Spectral gap of a quantum graph with twelve vertices and 20 wires

The wires are BC, BD, CD, DF of length 1; AB, AK, DG, EF, GH, GI, IK, IL of length 2; AJ, BF, CE, CG, CH, EH, GJ, JK of length 4. The Hamiltonian is −d²/dx², with ψ continuous and outgoing slopes that add up to zero at each vertex, so λ₁ = 0. Bound the gap λ₂. Does deleting a wire raise it or lower it?

Bounds are rounded outwards (lower ones down, upper ones up). Percentages and ratios come from the printed bounds.

Cutting IL disconnects the graph, so rearrangement compares it only with an interval of the same length 52 (Nicaise): λ₂ ≥ π²/2704 ≥ 0.00365.

From above, take ψ linear on each wire, with A = 7, B = −4, C = −6, D = −5, E = −10, F = −7, G = 0, H = −6, I = 8, J = 12, K = 11, L = 9.

wire | ℓ | ∫ψ′² | ∫ψ | ∫ψ²
AB | 2 | 121/2 | 3 | 74/3
AJ | 4 | 25/4 | 38 | 1108/3
AK | 2 | 8 | 18 | 494/3
BC | 1 | 4 | −5 | 76/3
BD | 1 | 1 | −9/2 | 61/3
BF | 4 | 9/4 | −22 | 124
CD | 1 | 1 | −11/2 | 91/3
CE | 4 | 4 | −32 | 784/3
CG | 4 | 9 | −12 | 48
CH | 4 | 0 | −24 | 144
DF | 1 | 4 | −6 | 109/3
DG | 2 | 25/2 | −5 | 50/3
EF | 2 | 9/2 | −17 | 146
EH | 4 | 4 | −32 | 784/3
GH | 2 | 18 | −6 | 24
GI | 2 | 32 | 8 | 128/3
GJ | 4 | 36 | 24 | 192
IK | 2 | 9/2 | 19 | 182
IL | 2 | 1/2 | 17 | 434/3
JK | 4 | 1/4 | 46 | 1588/3
all | 52 | 849/4 | 2 | 2787

With its mean removed, λ₂ ≤ (849/4)/(2787 − 2²/52) = 11037/144920 ≤ 0.07616.

On all such functions, ∫ψ′² − 0.075∫ψ² has the diagonal (1.05, 2.55, 2.4, 3.375, 0.75, 1.575, 1.65, 0.75, 1.35, 0.45, 1.05, 0.45) and the off-diagonals −1.0125 for ℓ = 1, −0.525 for ℓ = 2 and −0.3 for ℓ = 4. Of its pivots 1.05, 2.29, 1.95, 1.83, 0.676, −0.038, 13.1, 2.33, 1.27, 0.383, 0.179, 0.028, one is negative, so these functions' gap exceeds 0.075. The rest of a general ψ vanishes at the vertices, adds its energy without a cross term, and costs at least π²/16. By Cauchy–Schwarz, 1/λ₂ ≤ 1/0.075 + 16/π², so λ₂ ≥ 0.06686. Dividing the wires into equal elements, the same two arguments give:

length | nodes | lower | upper | width/upper | time
1 | 44 | 0.07036 | 0.07087 | 0.72% | 4 ms
1/2 | 96 | 0.07043 | 0.07056 | 0.18% | 10 ms
1/4 | 200 | 0.070449 | 0.070481 | 0.045% | 40 ms
1/8 | 408 | 0.0704532 | 0.0704612 | 0.011% | 0.1 s

On a wire of length ℓ, a solution of energy k² is fixed by its end values, which allows an exact count. The number of levels below k² is Σ⌊kℓ/π⌋ plus the number of negative Gaussian pivots of the vertex matrix with diagonal Σ cot kℓ and off-diagonals −1/sin kℓ.

Here every kℓ is below π, so only the pivots count.

k | pivots, A to L | count
0.26543 | 3.96, 8.63, 7.35, 6.95, 2.54, −0.154, 46.6, 8.85, 4.81, 1.41, 0.584, 0.00026 | 1
0.26544 | 3.96, 8.63, 7.35, 6.95, 2.54, −0.155, 46.5, 8.85, 4.81, 1.41, 0.583, −0.00059 | 2

The count alone gives 0.0704530 ≤ λ₂ ≤ 0.0704584, and its lower bound is 19 times the first one. The elements' best lower bound is sharper, so in all 0.0704532 ≤ λ₂ ≤ 0.0704584.

Deleting a wire removes both a connection and some length. The same count is repeated for each wire that lies on a loop.

deleted | trial ψ at its vertices | new λ₂ ≥ | new λ₂ ≤ | change of midpoint
GJ | 0, 12 | 0.056751 | 0.056752 | −19%
AB | 7, −4 | 0.037098 | 0.037099 | −47%
GI | 0, 8 | 0.044435 | 0.044436 | −37%
CG | −6, 0 | 0.068128 | 0.068129 | −3.3%
GH | 0, −6 | 0.055092 | 0.055093 | −22%
AJ | 7, 12 | 0.076269 | 0.076271 | +8.3%
DG | −5, 0 | 0.062993 | 0.062994 | −11%
AK | 7, 11 | 0.065761 | 0.065762 | −6.7%
CE | −6, −10 | 0.075539 | 0.075540 | +7.2%
EH | −10, −6 | 0.074960 | 0.074961 | +6.4%
BF | −4, −7 | 0.072197 | 0.072199 | +2.5%
EF | −10, −7 | 0.069778 | 0.069779 | −0.96%
IK | 8, 11 | 0.061557 | 0.061558 | −13%
BC | −4, −6 | 0.067422 | 0.067423 | −4.3%
DF | −5, −7 | 0.065338 | 0.065339 | −7.3%
BD | −4, −5 | 0.069588 | 0.069589 | −1.2%
CD | −6, −5 | 0.070677 | 0.070678 | +0.31%
JK | 12, 11 | 0.086117 | 0.086119 | +22%
CH | −6, −6 | 0.074221 | 0.074223 | +5.3%

Among these, the largest rise is 22%, for JK, and the largest fall is 47%, for AB.